Stretching zero-point energy of bromo(methyl)germane

Consider the 7 bonds of bromo(methyl)germane (SMILES [CH3][GeH2][Br]), leaving out all other motion: 1 is Ge–Br (2.345 Å, a = 1.36 Å⁻¹); 2 is C–Ge (1.958 Å, a = 1.48 Å⁻¹); 3 and 4 are Ge–H (1.542 Å, a = 1.46 Å⁻¹); 5 and 6 are C–H (1.099 Å, a = 1.92 Å⁻¹); 7 is C–H (1.102 Å, a = 1.93 Å⁻¹). With Δrᵢ a bond's extension and aᵢ its Morse parameter, let xᵢ = aᵢΔrᵢ ∈ ℝ, pᵢ = −i∂/∂xᵢ and yᵢ = 1 − exp(−xᵢ). Wilson's kinetic matrix and B3LYP/def2-SVP force constants, rounded and without couplings under 0.4%, give symmetric matrices g and f. In cm⁻¹, H = p·gp + y·fy, with

p·gp = 0.817p₁² + 3.58p₂² + 36.1(p₃² + p₄²) + 66.8(p₅² + p₆²) + 67.5p₇² − 0.29p₁p₂ − 0.26(p₁p₃ + p₁p₄) − 0.37(p₂p₃ + p₂p₄) − 2.7(p₂p₅ + p₂p₆ + p₂p₇) − 0.34p₃p₄ − 3.4(p₅p₆ + p₅p₇ + p₆p₇),
y·fy = 27400y₁² + 30400y₂² + 31600(y₃² + y₄²) + 36800(y₅² + y₆²) + 35900y₇² + 1400y₁y₂ + 640(y₁y₃ + y₁y₄) + 370(y₂y₃ + y₂y₄) + 450y₂y₇.

Bound its lowest eigenvalue E. All claims are about this model, not about experiment.

Bounds, including any figure marked "at least", are rounded outwards (lower ones down, upper ones up); within lower bounds, ε and d·η/2 are rounded up, and the bonds' energies down. The percentages below come from the printed numbers.

Uncoupled, each bond would be a Morse oscillator with energy √(gᵢᵢfᵢᵢ) − gᵢᵢ/4, in all 149.415 + 329.002 + 2·1059.039 + 2·1551.178 + 1539.804 = 7238.655. Since |2gᵢⱼpᵢpⱼ| ≤ ε(gᵢᵢpᵢ² + gⱼⱼpⱼ²) for ε = |gᵢⱼ|/√(gᵢᵢgⱼⱼ), and likewise for f, paying for the cross terms leaves the shares (0.867, 0.618, 0.954, 0.954, 0.86, 0.86, 0.861) of the gᵢᵢ and (0.953, 0.956, 0.983, 0.983, 1, 1, 0.993) of the fᵢᵢ. So E ≥ 135.82 + 253.01 + 2·1025.69 + 2·1439.62 + 1424.85 = 6744.3, and with one quantum in bond 1 the next level is at least 7014.88.

Completing a square with any vector field F(x) gives p·gp ≥ div F − F·g⁻¹F. Take F = N(y − η) for a matrix N with diagonal d, so that div F = Σdᵢ(1 − yᵢ), and put η = f⁻¹d/2. What remains is a quadratic form, and

E ≥ tr N − d·η/2 whenever f − Nᵀg⁻¹N ⪰ 0.

For N = diag(134.7, 224.3, 1057.6, 1057.6, 1487.9, 1487.9, 1479.1) that matrix has the pivots 5000, 15700, 557, 482, 2970, 2210, 1.99, and E ≥ 6929.1 − 63.46. The choice N = √(gf) makes the matrix vanish. Its trace is half the sum of the harmonic frequencies 297.9, 651.2, 2130.9, 2141.2, 3048.3, 3161.0, 3175.4, which before their rounding is at least 7302.942. It has d = (149.05, 326.77, 1068.04, 1068.04, 1567.43, 1567.43, 1556.20) and η = (0.00220, 0.00496, 0.0168, 0.0168, 0.0213, 0.0213, 0.0216), whose unrounded values give d·η/2 ≤ 69.190.

From above, take the product of exp(−bᵢ(1 − mᵢ)xᵢ + bᵢyᵢ), with b = (183.1, 92.15, 29.59, 29.59, 23.47, 23.47, 23.06) and means ⟨y⟩ = m = (0.00221, 0.00501, 0.0168, 0.0168, 0.0213, 0.0213, 0.0216). Its energy is 3584.87 (kinetic) + 3584.92 (variances) + 69.05 (m·fm). Ritz's method multiplies it by polynomials in y. Each distance below is to the best opposite bound, 7233.752 or 7233.769, relative to the anharmonic correction 69.190.

method | bound | distance | time
N diagonal | ≥ 6865.64 | 532% | 30 ms
N on bonds that meet (31 entries) | ≥ 7233.09 | 0.98% | 60 ms
N full (49 entries) | ≥ 7233.752 | 0.025% | 10 ms
degree 0 (1 function) | ≤ 7238.9 | 7.4% | 40 ms
degree 2 (36 functions) | ≤ 7233.87 | 0.17% | 50 ms
degree 4 (330 functions) | ≤ 7233.770 | 0.026% | 70 ms
degree 6 (1716 functions) | ≤ 7233.769 | 0.025% | 100 ms

Temple's inequality cannot start, since 7014.88 is 219 below the trial energy. So 7233.752 ≤ E ≤ 7233.769 for bromo(methyl)germane, and the uncoupled value is too high by at least 4.8.

Forcing some entries of N to zero, and maximizing its trace again, shows what the 5 kinds of pair with the largest |NᵢⱼNⱼᵢ| are worth; the loss is the fall in the lower bound. Couplings are relative to the geometric mean of the diagonal, and the correlation of the y's is the Ritz state's.

pairs | bonds | in g | in f | correlation | loss
(2,5) (2,6) | C–Ge, C–H | −0.087 | 0 | −0.034 | 90
(5,6) | C–H, C–H | −0.025 | 0 | −0.013 | 39
(5,7) (6,7) | C–H, C–H | −0.025 | 0 | −0.013 | 55
(2,7) | C–Ge, C–H | −0.087 | 0.007 | −0.037 | 58
(1,2) | Ge–Br, C–Ge | −0.085 | 0.024 | −0.051 | 14

For other masses, recalculate the full N, and the Ritz value at degree 6 with b and m adapted to the new g. A deuteron on bond 3 makes g₃₃ = 18.29 and 6930.278 ≤ E ≤ 6930.295. A deuteron on bond 5 makes g₅₅ = 35.99 and 6823.257 ≤ E ≤ 6823.277. A deuteron on bond 7 makes g₇₇ = 36.37 and 6826.315 ≤ E ≤ 6826.335. In this model deuterium therefore prefers bond 5 (C–H), by at least 3.0 cm⁻¹.

Gaps and ratios use the printed bounds unless stated. Intermediate decimals and uncertified values are each rounded from full precision. The final lower bound is that of the full N, kept to eight decimals.